Two-electron density-matrix bounds for septet Fe₂, (16e, 12o)

The bond length is set to 2.02 Å. H is the Coulomb Hamiltonian of 16 electrons in the 12 natural orbitals of a ⁷Au CASSCF/cc-pVDZ solution, with 18 inner orbitals (5 ag, 2 b₂g, 2 b₃g, 5 b₁u, 2 b₂u, 2 b₃u) kept full. This finite model is defined by its integrals in double precision, and its lower bounds say nothing about the continuum.

Orbitals (D2h labels; main atomic weights):
1 (ag): σ; Fe 4s 99%
2 (ag): δ; Fe 3d 100%
3 (ag): σ; Fe 3d 100%
4 (b₂u), 5 (b₃u): π; Fe 3d 99%
6 (b₁u): δ*; Fe 3d 100%
7 (b₂g), 8 (b₃g): π*; Fe 3d 100%
9 (b₁u): σ*; Fe 3d 98%
10 (au): δ*; Fe 3d 100%
11 (b₁g): δ; Fe 3d 100%
12 (b₁u): σ*; Fe 4s 94%

The determinant Φ with occupations |222221111110⟩ and unpaired spins up lies at −2524.3619 hartree. E is H's lowest septet eigenvalue, in millihartree (mEh) from there, and −E will be called the correlation energy. How closely does each positivity condition bound E, and what does it forbid?

Energy bounds are rounded outwards (lower ones down, upper ones up). The gaps and percentages that follow come from the printed numbers, and are rounded down where marked ≥.

⟨H⟩ is linear in the one- and two-electron density matrices (the moments), so its minimum under conditions that every state obeys is a lower bound, here certified in interval arithmetic. The minimizing moments are called the optimum. With annihilators a, occupations n = a†a and their total N, ⟨B†B⟩ ≥ 0 for any linear combination B of monomials aa (D), a†a† (Q) or a†a (G). For aaa (T1) or a†aa (T2), the three-electron terms cancel in ⟨B†B + BB†⟩ ≥ 0. With S_z = S = 3, the sum rules are ⟨X(N↑ − 11)⟩ = ⟨X(N↓ − 5)⟩ = ⟨XS₊⟩ = 0 for X = 1 or a†a. They fix 55 ↑↑, 55 ↑↓ and 10 ↓↓ electron pairs, and 0, 7 and 21 hole pairs. The 2,082 distinct moments fill blocks of these sizes.
operators | Ag | B₁g | B₂g | B₃g | Au | B₁u | B₂u | B₃u
D, Q, ΔS_z = 0 | 24 | 16 | 16 | 16 | 16 | 24 | 16 | 16
D, Q, ΔS_z = ±1 | 6 | 8 | 8 | 8 | 8 | 12 | 8 | 8
G, ΔS_z = 0 | 48 | 32 | 32 | 32 | 32 | 48 | 32 | 32
G, ΔS_z = ±1 | 24 | 16 | 16 | 16 | 16 | 24 | 16 | 16
T1, ΔS_z = ±1/2 | 102 | 98 | 98 | 98 | 98 | 102 | 98 | 98
T1, ΔS_z = ±3/2 | 23 | 29 | 29 | 29 | 29 | 23 | 29 | 29
T2, ΔS_z = ±1/2 | 342 | 306 | 306 | 306 | 306 | 342 | 306 | 306
T2, ΔS_z = ±3/2 | 102 | 98 | 98 | 98 | 98 | 102 | 98 | 98

Full CI (1,120 ⁷Au functions) gives a state Ψ with the leading weights |222221111110⟩ 0.571, |211112222110⟩ 0.089, |212212211110⟩ 0.051, |212122121110⟩ 0.051, |221121122110⟩ 0.036, |221211212110⟩ 0.036 and occupations 1.951, 1.746, 1.739, 1.738, 1.738, 1.288, 1.241, 1.241, 1.219, 1.022, 1.014, 0.063. With such a weight, Φ may lie well above the Hartree–Fock determinant, which would make relative gaps look smaller. Another septet lies only about 6.7 mEh higher, so an optimum may resemble a mixture of states more than Ψ. Ψ proves E ≤ −372.94 and is numerically exact, so a lower bound's gap to that is its own slack. Among cheaper upper bounds, CISD (164 functions) gives −312, CISDT (440 functions) gives −318 and CISDTQ (967 functions) gives −369.6, with excitations counted by orbital occupations.

In the ladder, Pauli caps each spin orbital at one electron. An eigenvalue is the least value of a condition's mean square over B with coefficients of norm 1, and the last column has those below −10⁻⁵ of the next two conditions, at each optimum.
conditions | E ≥ | gap | gap over −E | seconds | eigenvalues
D | −30587 | 30214.06 | 8102% | 2.6 | Q −7.0, G −63
D+Pauli | −26953 | 26580.06 | 7127% | 2.8 | Q −1.0, G −13
DQ | −3286 | 2913.06 | 781% | 2.6 | G −1.6, T1 −0.49
DG | −514.2 | 141.26 | 38% | 3.5 | Q −0.19, T1 −0.17
DQG | −416.4 | 43.46 | 12% | 3.7 | T1 −0.054, T2 −0.12
DQG+T1 | −396.9 | 23.96 | 6.4% | 8.0 | T2 −0.054
DQG+T2 | −381.13 | 8.19 | 2.2% | 62 | T1 −0.019
DQG+T1+T2 | −379.63 | 6.69 | 1.8% | 74 | –

D alone lets orbital 10 [δ*] hold 7.99 electrons, and Pauli closes 12% of the D gap.

The D+Pauli optimum violates Q, for example on orbitals 2 [δ] and 10 [δ*]. For B = a†₂↑a†₁₀↑, B†B = (1−n₂↑)(1−n₁₀↑) = 1 − n₂↑ − n₁₀↑ + n₂↑n₁₀↑ has the rounded mean 0.000 in Ψ, but −1.000 in that optimum. In all, Q closes 89% of the D+Pauli gap. Imposing this inequality alone gains next to nothing. All of Q on these 2 orbitals gains next to nothing.

The DQ optimum violates G, for example on orbitals 2 [δ], 3 [σ], 6 [δ*] and 9 [σ*]. Take B₁ = a†₃↓a₉↓ and B₂ = a†₂↓a₆↓.
rounded mean of | Ψ | DQ
B₁†B₁ = (1−n₃↓)n₉↓ = n₉↓ − n₃↓n₉↓ | 0.190 | 0.236
B₂†B₂ = (1−n₂↓)n₆↓ = n₆↓ − n₂↓n₆↓ | 0.222 | 0.120
B₁†B₂ = a†₉↓a₃↓a†₂↓a₆↓ = −a†₂↓a†₉↓a₆↓a₃↓ | −0.091 | 0.903
In the last column the cross term's size exceeds the Cauchy–Schwarz limit √(0.236×0.120) = 0.168. For B = B₁ − B₂, ⟨B†B⟩ = 0.236 + 0.120 − 2×0.903 = −1.450, against 0.594 in Ψ. In all, G closes 99% of the DQ gap. Imposing this 2×2 block alone gains next to nothing. All of G on these 4 orbitals gains next to nothing.

The DG optimum violates Q, for example on orbitals 1 [σ] and 12 [σ*]. For B = a†₁↓a†₁₂↑, B†B = (1−n₁↓)(1−n₁₂↑) = 1 − n₁↓ − n₁₂↑ + n₁↓n₁₂↑ has the mean 0.004 in Ψ, but −0.092 in that optimum. In all, Q closes 69% of the DG gap. Imposing this inequality alone gives E ≥ −510.6, or 3.7% of the gain from Q. All of Q on these 2 orbitals gives E ≥ −508.9, or 5.4% of that gain.

The DQG optimum violates T1, for example on orbitals 1 [σ] and 12 [σ*]. For B = a₁₂↓a₁₂↑a₁↓ (braces are anticommutators), {B†, B} = n₁↓n₁₂↑n₁₂↓ + (1−n₁↓)(1−n₁₂↑)(1−n₁₂↓) = 1 − n₁↓ − n₁₂↑ − n₁₂↓ + n₁↓n₁₂↑ + n₁↓n₁₂↓ + n₁₂↑n₁₂↓ has the mean 0.001 in Ψ, but −0.027 in that optimum. In all, T1 closes 45% of the DQG gap. Imposing this inequality alone gives E ≥ −415.1, or 6.7% of the gain from T1. All of T1 on these 2 orbitals gives E ≥ −415.1, or 6.7% of that gain.

The DQG optimum violates T2, for example on orbitals 4, 5 [π], 6 [δ*], 7, 8 [π*] and 9 [σ*]. Take B₁ = a†₆↓a₇↓a₄↓, B₂ = a†₉↓a₇↓a₄↓ and B₃ = a†₉↓a₈↓a₅↓, with {B₁†, B₃} = 0.
rounded mean of | Ψ | DQG
{B₁†, B₁} = n₄↓(1−n₆↓)n₇↓ + (1−n₄↓)n₆↓(1−n₇↓) = n₆↓ − n₄↓n₆↓ + n₄↓n₇↓ − n₆↓n₇↓ | 0.152 | 0.121
{B₂†, B₂} = n₄↓n₇↓(1−n₉↓) + (1−n₄↓)(1−n₇↓)n₉↓ | 0.139 | 0.116
{B₃†, B₃} = n₅↓n₈↓(1−n₉↓) + (1−n₅↓)(1−n₈↓)n₉↓ | 0.139 | 0.116
{B₁†, B₂} = −[n₄↓n₇↓ − (1−n₄↓)(1−n₇↓)]a†₉↓a₆↓ = (1 − n₄↓ − n₇↓)a†₉↓a₆↓ | −0.113 | −0.121
{B₂†, B₃} = [(1−n₉↓) + n₉↓]a†₄↓a†₇↓a₈↓a₅↓ = a†₄↓a†₇↓a₈↓a₅↓ | −0.057 | −0.094
For B = B₁ + B₂ + B₃, the last column gives ⟨B†B + BB†⟩ = 0.121 + 0.116 + 0.116 − 2×0.121 − 2×0.094 = −0.077, against 0.090 in Ψ. In all, T2 closes 81% of the DQG gap. Imposing this 3×3 block alone gains next to nothing. All of T2 on these 6 orbitals gives E ≥ −416.0, or 1.1% of the gain from T2.

The DQG+T1 optimum violates T2, for example on orbitals 4, 5 [π], 7, 8 [π*] and 9 [σ*]. Take B₁ = a†₉↓a₅↓a₄↓ and B₂ = a†₉↓a₈↓a₇↓.
rounded mean of | Ψ | DQG+T1
{B₁†, B₁} = n₄↓n₅↓(1−n₉↓) + (1−n₄↓)(1−n₅↓)n₉↓ = n₉↓ + n₄↓n₅↓ − n₄↓n₉↓ − n₅↓n₉↓ | 0.689 | 0.599
{B₂†, B₂} = n₇↓n₈↓(1−n₉↓) + (1−n₇↓)(1−n₈↓)n₉↓ | 0.028 | 0.021
{B₁†, B₂} = [(1−n₉↓) + n₉↓]a†₄↓a†₅↓a₈↓a₇↓ = a†₄↓a†₅↓a₈↓a₇↓ | 0.090 | 0.149
In the last column the cross term's size exceeds the Cauchy–Schwarz limit √(0.599×0.021) = 0.112. For B = B₁ − 3B₂, ⟨B†B + BB†⟩ = 0.599 + 9×0.021 − 6×0.149 = −0.106, against 0.401 in Ψ. In all, T2 closes 72% of the DQG+T1 gap. Imposing this 2×2 block alone gains next to nothing. All of T2 on these 5 orbitals gains next to nothing.

The optima's moments, here and above, are uncertified. In this selection, n with no arrow counts both spins, and S is an orbital's spin.
rounded mean of | Ψ | DQG+T1+T2 | DQG+T1 | DQG | DQ
n₁ | 1.951 | 1.938 | 1.935 | 1.909 | 1.101
n₂ | 1.746 | 1.653 | 1.521 | 1.480 | 1.393
n₃ | 1.739 | 1.716 | 1.731 | 1.676 | 1.423
n₄, n₅ | 1.738 | 1.739 | 1.721 | 1.689 | 1.371
n₆ | 1.288 | 1.231 | 1.178 | 1.164 | 1.394
n₇, n₈ | 1.241 | 1.232 | 1.186 | 1.183 | 1.342
n₉ | 1.219 | 1.199 | 1.193 | 1.169 | 1.351
n₁₀ | 1.022 | 1.053 | 1.083 | 1.100 | 1.401
n₁₁ | 1.014 | 1.109 | 1.184 | 1.254 | 1.408
n₁₂ | 0.063 | 0.159 | 0.363 | 0.506 | 1.102
a†₁₂↑a†₁₂↓a₁↓a₁↑ | −0.120 | −0.111 | −0.088 | −0.071 | −0.001
a†₁₂↑a†₁₂↓a₃↓a₃↑ | −0.017 | −0.022 | −0.033 | −0.034 | 0.005
a†₁₂↑a†₁₂↓a₂↓a₂↑ | −0.007 | −0.008 | −0.005 | −0.013 | −0.009
S₁₀·S₁₁ | 0.240 | 0.206 | 0.178 | 0.144 | 0.276
S₉·S₁₁ | 0.191 | 0.164 | 0.137 | 0.109 | 0.076

So −379.63 ≤ E ≤ −372.94. CISD provably holds at least 312/416.4 ≥ 74.9% of the correlation energy by DQG, and 312/379.63 ≥ 82.1% by DQG+T1+T2.